Quantum bond vibrations in an acyclic C₁₃H₁₅ skeleton

In a Su–Schrieffer–Heeger model without Coulomb terms, 13 π electrons in all, each of spin ½, move on 13 carbon atoms, bonded along 1–2–3–4–5–6–7–8–9–10, 6–12–13, 9–11. The one-electron matrix h has −t on each of the 12 bonds, and each t is the coordinate of its own untruncated oscillator, with the potential (t − 1)²/κ and the quantum ω. In units of an unstrained bond's hopping, κ = 0.5 and ω = 0.1. Enclose the ground energy E, counted from the free oscillators' zero-point energy.

Bounds are rounded outwards (lower ones down, upper ones up), and both terms of a bond's energy are rounded so as to lower it. The tables' gaps come from the printed numbers.

At t = 1, det(x + h) = x(x − 1)(x + 1)(x¹⁰ − 11x⁸ + 42x⁶ − 64x⁴ + 31x² − 2). The occupied Hückel levels are −2.102, −1.798, −1.596, −1.000, −0.852, −0.275, 0, the last singly, which give −15.246. A Lewis structure that doubles 1–2, 3–4, 5–6, 7–8, 9–11, 12–13, at t = 1.5, gives E ≤ −6·2.5 = −15.

At any geometry the electrons' energy is at least −tr|X|, with X = h − μ, and tr|X| ≤ tr(A + XA⁻¹X)/2 for every matrix A > 0. That is quadratic in the t's, so H lies above a set of softened harmonic oscillators. For μ = 0 and a diagonal A, each atom adds −A/2. A bond gains −ct², with c the mean of 1/A on its two atoms, and its ground energy is −c/(1 − κc) + (ω/2)(√(1 − κc) − 1).
A = 1.9, as in McClelland's bound, gives E ≥ −13·0.95 − 12(0.7143 + 0.0071) = −21.0068. Better, take A = 1.4 on the four atoms with one bond, 1.9 on the seven atoms with two bonds and 2.3 on the two atoms with three bonds:
two bonds of type 1–2: c = 165/266, 1 − κc = 367/532, energy −0.8992 − 0.0085
two bonds of type 1–3: c = 185/322, 1 − κc = 459/644, energy −0.8062 − 0.0078
four bonds of type 2–2: c = 10/19, 1 − κc = 14/19, energy −0.7143 − 0.0071
four bonds of type 2–3: c = 210/437, 1 − κc = 332/437, energy −0.6326 − 0.0065
So E ≥ −(4·1.4 + 7·1.9 + 2·2.3)/2 − 2·0.9077 − 2·0.814 − 4·0.7214 − 4·0.6391 = −20.6354.

From above, relaxing the bonds to t = 1 + κp, with p the bond order, moves the levels to −2.72, −2.34, −2.09, −1.40, −1.22, −0.47, 0, at an elastic cost of 2.645. From the unrounded levels, that determinant gives E ≤ −17.850, and mixing in states with one phonon and one electron–hole pair gives E ≤ −17.879 (20 ms). The tables give upper minus lower bound relative to the upper bound's gain over Hückel, here 2.633. The choice A = |X|, with μ at the Fermi level, makes the inequality exact at one geometry, but here μ lies on the half-filled level, so |X| is singular. The first two rows are worked above, and the last bound is a separate certificate with a full matrix A.
A | E ≥ | gap
a number | −21.0068 | 119%
by number of bonds | −20.6354 | 105%
optimized (20 ms) | −18.165 | 11%

The optimized A leaves frequencies of 0.15, 0.64, 0.68, 0.70, 0.72, 0.75, 0.77, 0.83, 0.84, 0.86, 0.87, 0.88 times ω. Against the determinant it loses 0.315, 47% of that in the potential's minimum and 53% in zero-point energy, while the phonon admixture gains 0.029. Uncertified:
bonds | relaxed t | mean t in the lower bound
1–2 | 1.45 | 1.44
2–3 | 1.22 | 1.22
3–4 | 1.40 | 1.39
4–5 | 1.25 | 1.26
5–6 | 1.37 | 1.36
6–7 | 1.21 | 1.21
6–12 | 1.19 | 1.19
7–8 | 1.42 | 1.42
8–9 | 1.18 | 1.18
9–10, 9–11 | 1.33 | 1.33
12–13 | 1.46 | 1.45

one change | range of relaxed t | E ≥, optimized A | E ≤ | gap
ω = 0.03 | as above | −18.046 | −17.859 | 7.2%
ω = 0.3 | as above | −18.480 | −17.930 | 20%
ω = 0.5 | as above | −18.769 | −17.973 | 29%
ω = 1 | as above | −19.424 | −18.058 | 49%
κ = 0.1 | 1.04 to 1.09 | −15.852 | −15.768 | 16%
κ = 0.2 | 1.08 to 1.18 | −16.431 | −16.292 | 13%
κ = 0.3 | 1.11 to 1.27 | −17.008 | −16.818 | 12%
κ = 1.2 | 1.35 to 2.13 | −22.283 | −21.678 | 9.4%
κ = 1.5 | 1.41 to 2.43 | −24.083 | −23.345 | 9.1%